An electron in a nanocrystal of tetrahedral symmetry with 28 facets

In nm, the crystal is cut out by x + y ≤ 4, x + y + z ≤ 4 and 2x + y + z ≤ 7, with their images under permutations of x, y and z and changes of two signs. Bound the lowest eigenvalue λ of the continuum −∇² with hard walls, and the confinement energy 38.1λ/m meV for an effective mass of m = 0.04 electron masses.

Bounds are rounded outwards (lower ones down, upper ones up). Gaps, percentages and energies in meV come from the printed bounds.

facet | copies | corners | area | distance from (0, 0, 0) | copies×area/distance
x + y = 4 | 12 | (2, 2, −2), (1/2, 7/2, −1/2), (1, 3, 0), (3, 1, 0), (7/2, 1/2, −1/2) | 7√2/2 | 2√2 | 21
x + y + z = 4 | 4 | (3, 0, 1), (3, 1, 0), (1, 3, 0), (0, 3, 1), (0, 1, 3), (1, 0, 3) | 13√3/2 | 4√3/3 | 39/2
2x + y + z = 7 | 12 | (7/2, 1/2, −1/2), (3, 1, 0), (3, 0, 1), (7/2, −1/2, 1/2) | √6/2 | 7√6/6 | 36/7

The volume is 56 + 104/3 + 14 = 314/3, and a ball of that volume has a lower level (Faber–Krahn), so λ ≥ 1.154. A trial state that is constant on scaled copies of the surface gives λ ≤ π²Σ(area/distance)/(3×volume) ≈ π²×45.643/(3×104.67), at most 1.435.

The section at height z or −z has the area S = 30 − 4z − 3z² for 0 ≤ z ≤ 1/2, 30 − 4z − 3z² for 1/2 ≤ z ≤ 1, 32 − 8z − z² for 1 ≤ z ≤ 2, 48 − 24z + 3z² for 2 ≤ z ≤ 3 and 63 − 32z + 4z² for 3 ≤ z ≤ 7/2. By Faber–Krahn in the plane it costs at least V = (2.4048255…)²π/S, so the lowest level of −f″ + Vf is a lower bound. With each slab's least V, integrate −f″ + Vf = 1.04f downwards from f(7/2) = 0:

down to z | largest S | V ≥ | −f′/f
3.4 | 0.4400 | 41.2 | 11.3
3.2 | 1.560 | 11.6 | 4.40
3 | 3.000 | 6.05 | 2.93
2.8 | 4.320 | 4.20 | 2.26
2.6 | 5.880 | 3.08 | 1.85
2.4 | 7.680 | 2.36 | 1.54
2.2 | 9.720 | 1.86 | 1.31
2 | 12.00 | 1.51 | 1.11
1.8 | 14.36 | 1.26 | 0.946
1.6 | 16.64 | 1.09 | 0.804
1.4 | 18.84 | 0.964 | 0.679
1.2 | 20.96 | 0.866 | 0.567
1 | 23.00 | 0.789 | 0.464
0.8 | 24.88 | 0.730 | 0.368
0.6 | 26.52 | 0.685 | 0.276
0.4 | 27.92 | 0.650 | 0.187
0.2 | 29.08 | 0.624 | 0.10
0 | 30.00 | 0.605 | 0.012

With no node and f still growing at the middle, λ ≥ 1.04. Among states even under x ↔ y and x ↔ −y, Liu's Crouzeix–Raviart bound (12854 faces) puts the first two levels above 1.17 and 2.15. Given the second, Lehmann–Goerisch turns each Ritz upper bound into a lower one, here with polynomials on 134 tetrahedra:

degree | functions | lower | upper | gap/upper | time
2 | 161 | 1.233 | 1.302 | 5.3% | 30 ms
3 | 560 | 1.2717 | 1.2740 | 0.18% | 80 ms
4 | 1350 | 1.27284 | 1.27331 | 0.037% | 0.2 s
6 | 4639 | 1.273104 | 1.273167 | 0.0049% | 1.1 s

With 1.273104 ≤ λ ≤ 1.273167, the energy is 1212.63 to 1212.70 meV, of which Faber–Krahn proves 91% and the slices 82%. The lowest level that is odd under x ↔ y lies in [2.5127, 2.5157], by the same method, so it is 1180.6 to 1183.6 meV higher.